Closed-form bounds for a 15-site piece of the square lattice in the Hubbard model

The sites, with one orbital each, lie on a square grid:

 1   2   3   4   5
 6   7   8       9  10
11  12  13  14  15

The 19 nearest-neighbour bonds are 1–2–3–4–5, 6–7–8, 9–10, 11–12–13–14–15, 1–6, 2–7, 3–8, 5–9, 6–11, 7–12, 8–13 and 9–15. The Hamiltonian is H = −t Σ hᵢⱼ + U Σ nᵢ↑nᵢ↓, where hᵢⱼ = Σσ (c†ᵢσ cⱼσ + h.c.) hops along a bond. Here t = 1 and U = 4, so energies are in units of t.

We bracket E₀, the lowest energy of this finite lattice model with 15 electrons, from the bond graph and its spectrum. Working figures are rounded, while bounds come from interval arithmetic.

Bounds are rounded outwards (lower ones down, upper ones up), and working figures to the nearest. Gaps and percentages come from the printed bounds.

The graph is bipartite, with the eight sites 1, 3, 5, 7, 10, 11, 13 and 15 on one sublattice and seven on the other, so by Lieb's theorem the ground state has spin 1/2. Its adjacency matrix A has three zero eigenvalues, and the others are ±x, where y = x² solves y⁶ − 19y⁵ + 130y⁴ − 412y³ + 625y² − 409y + 84 = 0. So x = 2.8886, 2, 1.7321, 1.5131, 1 and 0.6053. Dropping the repulsion gives E₀ ≥ −2Σx ≥ −19.479.

At half filling the repulsion equals 2Σ(nᵢ − 1)². Give each site all of its repulsion and half of each hop. Its d neighbours act as one orbital with hopping √d/2, so that star's lowest energy is 1 − √(1 + d). With one of degree 1, six of degree 2, seven of degree 3 and one of degree 4, E₀ ≥ −0.4143 − 6×0.7321 − 7×1.0000 − 1.2361 = −13.0430.

Langer and Mattis's bound splits H − 15 by spin, into two copies of Tσ + Σsᵢ(nᵢσ − ½), where Tσ is one spin's hopping and sᵢ = 2nᵢ,−σ − 1 = ±1 is conserved. With s the diagonal matrix of those signs, each is at least −½tr√(A² + 1 − (As + sA)). Changing sign on one sublattice reverses only the last term, so by concavity it can be dropped:
E₀ ≥ 15 − tr√(A² + 1) ≈ 15 − 2(3.0568 + 2.2361 + 2.0000 + 1.8137 + 1.4142 + 1.1689) − 3×1 = −11.3794, and the certified bound is E₀ ≥ −11.380.

For upper bounds, let the two spins fill the negative levels of −A with opposite staggered potentials ±Δ. At Δ = 1.5, with ω = √(x² + Δ²), each eigenvalue ±x contributes −x²/ω to the hopping energy and Δ/ω to the total staggered moment.

x | eigenvalues | ω | x²/ω | Δ/ω
2.8886 | 2 | 3.2548 | 2.5636 | 0.4609
2.0000 | 2 | 2.5000 | 1.6000 | 0.6000
1.7321 | 2 | 2.2913 | 1.3094 | 0.6547
1.5131 | 2 | 2.1306 | 1.0746 | 0.7040
1.0000 | 2 | 1.8028 | 0.5547 | 0.8320
0.6053 | 2 | 1.6175 | 0.2265 | 0.9274
0.0000 | 3 | 1.5000 | 0.0000 | 1.0000

The hopping energy is −14.6576, and the moment per site is m = 0.75720. Each site's double occupancy is (1 − mᵢ²)/4, and uneven moments only lower the total, so this spin-density wave's repulsion is at most 15(1 − m²) ≈ 6.3997, and E₀ ≤ −8.257. A self-consistent unrestricted determinant reaches −8.289, with |n↑ − n↓| = 0.89 (10), 0.80 (1, 11), 0.78 (5, 15), 0.77 (4, 14), 0.74 (2, 6, 8, 12), 0.72 (7), 0.71 (3, 13) and 0.68 (9) on the sites in brackets.

A product of singlets puts the two-electron ground state on 2–3, 4–5, 6–11, 7–12, 8–13, 9–10 and 14–15 (2 − √8 = −0.8284 each), and leaves one electron on site 1. The other 12 bonds average to zero, so E₀ ≤ −5.798.

With the unrestricted determinant, −11.380 ≤ E₀ ≤ −8.289, a gap of 37% of that state's binding energy from separate sites. Redoing the closed-form constructions at other U gives:

U | E₀ ≥ | ≤ spin-density wave | ≤ product of singlets | gap to the best of these
0.5 | −18.052 | −17.691 | −12.358 | 2.0%
1 | −16.769 | −15.940 | −10.930 | 5.2%
2 | −14.586 | −12.713 | −8.652 | 15%
8 | −7.643 | −4.560 | −3.304 | 68%
16 | −4.421 | −2.349 | −1.723 | 88%